Sums of squares for the gap of a qutrit chain with a matrix-product ground state

On an infinite chain with the states |0⟩, |1⟩, |2⟩, Ω has amplitudes ⋯A(s₁)A(s₂)⋯, where
A(0) = [[1,−1], [−1,1]]
A(1) = [[1,0], [−1,1]]
A(2) = [[1,0], [1,−1]]
In H = Σhᵢ, each h projects 2 adjacent sites on the kernel of their density matrix in Ω. Bound the bulk gap Δ.

All bounds are rounded outwards (lower ones down, upper ones up). The percentage width comes from the printed bounds, as does the percentage after “at least”, which is rounded down.

The entries of A(s₁)A(s₂) give the 2-site states that occur in Ω:
(1,1): 2|00⟩ + 2|01⟩ + |10⟩ + |11⟩ + |12⟩ + |20⟩ + |21⟩ + |22⟩
(1,2): −2|00⟩ − |01⟩ + |02⟩ − |10⟩ − |20⟩
(2,1): −2|00⟩ − 2|01⟩ − 2|10⟩ − 2|11⟩ + 2|20⟩ + 2|21⟩
(2,2): 2|00⟩ + |01⟩ − |02⟩ + 2|10⟩ + |11⟩ − |12⟩ − 2|20⟩ − |21⟩ + |22⟩
They span 4 of 9 dimensions. Products of length 2 span all 2×2 matrices and 3 sites have exactly 4 zero-energy states. So on any longer stretch those differ only by their end indices, and Ω is the infinite chain's only one. The range of h is the orthogonal complement, spanned by these orthogonal vectors (squared norms in brackets):
φ₁ = |00⟩ − |01⟩ + |02⟩ (3)
φ₂ = |01⟩ + |02⟩ − |11⟩ − |12⟩ (4)
φ₃ = |11⟩ − |12⟩ + |21⟩ − |22⟩ (4)
φ₄ = |10⟩ − |11⟩ + |12⟩ − |20⟩ + |21⟩ − |22⟩ (6)
φ₅ = 4|00⟩ + 2|01⟩ − 2|02⟩ − 8|10⟩ − |11⟩ + |12⟩ − 4|20⟩ + |21⟩ − |22⟩ (108)

The transfer map E(X) = ΣA(s)XA(s)ᵀ is [[3,−1,−1,1], [−1,1,1,−1], [−1,1,1,−1], [3,−3,−3,3]] on X₁₁,X₁₂,X₂₁,X₂₂. From x²(x² − 8x + 10) = 0 its top eigenvalue is λ = 4 + √6, with left eigenvector L = [[1,−0.6899], [−0.6899,0.6899]] and right R = [[1,−0.6899], [−0.6899,2.070]]. The next in modulus is 1.551, so the correlation length is 0.702.

Upper bound. Superpose, with phases zˣ = e^(ikx), the states in which site x has B in place of A, where B(0) = 0, B(1) = e₁₁, B(2) = 3e₁₁ − e₁₂ + e₂₁ in matrix units eᵢⱼ. A term of H feels only the copies with B under it, and each φ contributes (from unrounded λ, L and R, here and below):
φ | N = ⟨φ|BA + zAB⟩ | tr(N†LNR)/‖φ‖²
φ₁ | ze₁₁ − ze₁₂ − ze₂₁ + ze₂₂ | 4.5529
φ₂ | (−2−z)e₁₁ | 1.2500 + 1.0000 cos k
φ₃ | (2−4z)e₁₁ + (−2+2z)e₁₂ | 13.279 − 12.279 cos k
φ₄ | −e₁₁ + e₁₂ + (−1−2z)e₂₁ + (1+2z)e₂₂ | 2.2764
φ₅ | (−22−2z)e₁₁ + (22+2z)e₁₂ − 4e₂₁ + 4e₂₂ | 15.557 + 3.1707 cos k
The sum 36.92 − 8.108 cos k, over λ²tr(LR) = 140.6, is the energy per site: 0.2049 at k = 0. Less their component 0.0427 along Ω, copies 0,1,2,3 sites apart overlap by 0.540, 0.0687, 0.0251, 0.00604, and the Fourier sum of all overlaps is the squared norm per site, 0.7434. So Δ ≤ 0.276. The single mode Σₓe^(ikx)(Oₓ − ⟨O⟩)Ω with O = |2⟩⟨0| and k = 0 gives 0.448. Optimizing B on 1, 2, 3, 4, 5 sites (8, 24, 72, 216, 648 parameters, 2 s) gives Δ ≤ 0.2687, 0.2658, 0.2654, 0.2653, 0.2653 at k = 0.

Lower bounds. Let εₘ be the least nonzero level of m consecutive terms with open ends. Terms more than 1 apart commute, so their products are ≥ 0, and ‖h‖ ≤ 1. Squaring the block and adding its translates, as Knabe did, then gives Δ ≥ (mεₘ − 1)/(m − 1), which no length below makes positive. More flexibly, a semidefinite program makes Σᵢⱼhᵢhⱼ/(m − |i − j|) − γΣhᵢ/m + Y⊗1 − 1⊗Y ≥ 0 on the block, where Y acts on the excited states of m − 1 terms, within each class of strings that they connect. Over all translates Y cancels and only distant products are missing, so H² ≥ γH and Δ ≥ γ.
m | largest matrix | εₘ ≥ | unknowns in Y | γ | seconds
2 | 27 | 0.1835 | 15 | 0.205 | 0.01
3 | 81 | 0.1835 | 276 | 0.251 | 0.09
4 | 243 | 0.1835 | 3003 | 0.2626 | 9

What mattered at m = 3. Each version of that inequality is limited by a worst block state (uncertified), whose products at distance 0, 1, … add up to about the best γ, in units of its energy. With Y = 0 it has 7, 50, 43% of its energy on successive terms, whereas Y forces equal shares.
version | products by distance | γ
Y = 0 | 1.000, −1.225, ≈0 | none
no products beyond distance 1 | 1.000, −0.778 | 0.221
full | 1.000, −0.761, 0.012 | 0.251

So 0.2626 ≤ Δ ≤ 0.2653, a width of 1.0% of the upper bound. The level ε₄ ≤ 0.1836, with 1, 9, 49, 41% of its energy on successive terms, lies at least 30% below Δ: the ends put it inside the bulk gap. A ring of 9 sites has gap 0.265 (uncertified).